Ground state of 23 particles with the Yukawa repulsion exp(−r)/r in a 2D Mexican-hat trap

23 identical classical particles move in 2 dimensions, each with the energy U = ρ⁴/4 − ρ²/2 at distance ρ from the centre. Each of the 253 pairs adds v = exp(−r)/r, with r the straight-line distance. Enclose the lowest energy E₀ over all configurations.

Bounds are rounded outwards (lower ones down, upper ones up). Gaps come from the printed bounds.

The tangent in r² at r = 2.06 gives v ≥ 0.15653 − 0.022308r² (rounded outwards). As Σ_pairs r² ≤ 23 Σρ², each particle is left with U − 0.513084ρ² ≥ −1.0264, and E₀ ≥ 15.9. A regular 23-gon at ρ = 1.63 has the distances 0.444, 0.88, 1.299, 1.694, 2.057, 2.383, 2.663, 2.895, 3.072, 3.192, 3.252. Unrounded, they give v = 1.445, 0.4718, 0.2101, 0.1085, 0.06212, 0.03875, 0.02618, 0.01911, 0.01509, 0.01288, 0.01189, with U = 0.43633, so E₀ ≤ 65.8.

The best of 600 numerical descents (one mirror line), with its particles grouped by ρ, and with distances and energies from the unrounded positions:
particles | ρ | azimuths φ (°) | nearest r | ΣU | Σv within
1 | 0.001 | 24 | 0.984 | −7×10⁻⁷ | 0
7 | 0.98 to 0.99 | 24 75 126 178 230 282 333 | 0.77 to 0.79 | −1.7487 | 4.9724
15 | 1.69 to 1.76 | 0 24 48 72 96 120 145 168 192 216 240 264 288 312 336 | 0.7 to 0.73 | 10.9434 | 14.7769
Pairs between rows add 2.6440 (1 with 2), 1.5507 (1 with 3), 17.2199 (2 with 3). The total, verified and rounded up, gives E₀ ≤ 50.359.

Let K(x, x′) = Σ_m K_m(ρ, ρ′) cos m(φ − φ′). If each K_m is a positive semidefinite form in a few functions of ρ, then Σ_ij K, with i = j included, is a sum of squares. Subtracting it and sharing the one-body terms among the pairs gives E₀ ≥ 253 min [v − 2K(x, x′) + W(x) + W(x′)] with W = [U − K(x, x)]/22. With functions adapted to the trial configuration above, a semidefinite program picks K at sampled positions, and the minimum is then bounded rigorously on small cells, and far out by the growth of U. Its dual, the relaxed optimum, is a pair distribution that no configuration need have. The table gives its (uncertified) particle count and mean ρ in zones cut midway between the rows above. Gaps are relative to 23a|v′(a)| = 26.8, with a = 0.719 the median nearest distance.
functions for m = 0, 1, … | relaxed optimum | lower bound | gap | seconds
3 2 1 1 1 | 0.98 at 0.27, 5.6 at 1.1, 16.42 at 1.6 | 38.7 | 44% | 6.4
4 3 2 2 1 1 1 1 | 0.44 at 0.12, 4.92 at 0.98, 17.64 at 1.58 | 45.15 | 19% | 6.8
6 4 4 3 3 3 2 2 1 1 1 | 0.86 at 0.28, 6.65 at 0.96, 15.49 at 1.72 | 49.562 | 3.0% | 10
8 6 6 5 5 4 4 4 3 3 2 2 2 1 1 1 | 1 at 0.01, 7.48 at 1.01, 14.52 at 1.74 | 50.260 | 0.37% | 15
10 9 8 7 7 7 6 6 5 5 5 4 4 3 3 3 2 2 2 1 1 1 | 1 at ≈0, 7.44 at 1.01, 14.56 at 1.73 | 50.289 | 0.26% | 52

A harmonic costs nothing on a thin ring where its own sum vanishes. On the trial's largest row, the unrounded angles give Σ_ij cos m(φ − φ′) = 0.0008, 1×10⁻⁶, 3×10⁻⁸, 2×10⁻⁹, 2×10⁻⁷, 1×10⁻⁵, 0.04, 0.05, 0.0002, 5×10⁻⁷, 3×10⁻⁸, 2×10⁻⁷, 0.0001, 0.17 for m = 1 to 14. Of the best kernel's gap of 0.070 (with shares from unrounded values), 24% is the trial's Σ_ij K, led by m = 0 (18%). Passing from sampled positions to whole cells loses 56%, and the rest is pairs above the minimum.

The number n of particles with ρ < 1.3125 is 8 in the trial and 8.44 in the best kernel's relaxed optimum. Once n is fixed, pairs with two, one or no particles there can have separate minima. For n = 8 a new kernel gives 28 × 0.188917 + 120 × 0.198506 + 105 × 0.201928 ≥ 50.312. One more kernel is made for n = 0 to 7 together and one for n = 9 to 23 together (132 s in all), and each n takes the best bound from any kernel, the earlier ones included:
n | E, at least
0 to 5 | 50.710
6 | 50.583
7 | 50.446
8 | 50.312
9 | 50.333
10 | 50.476
11 to 23 | 50.619
Bounds above 50.359 rule out all but n = 8 and 9 for a ground state. In all, 50.312 ≤ E₀ ≤ 50.359, a gap of 0.18% against the tangent's 129%.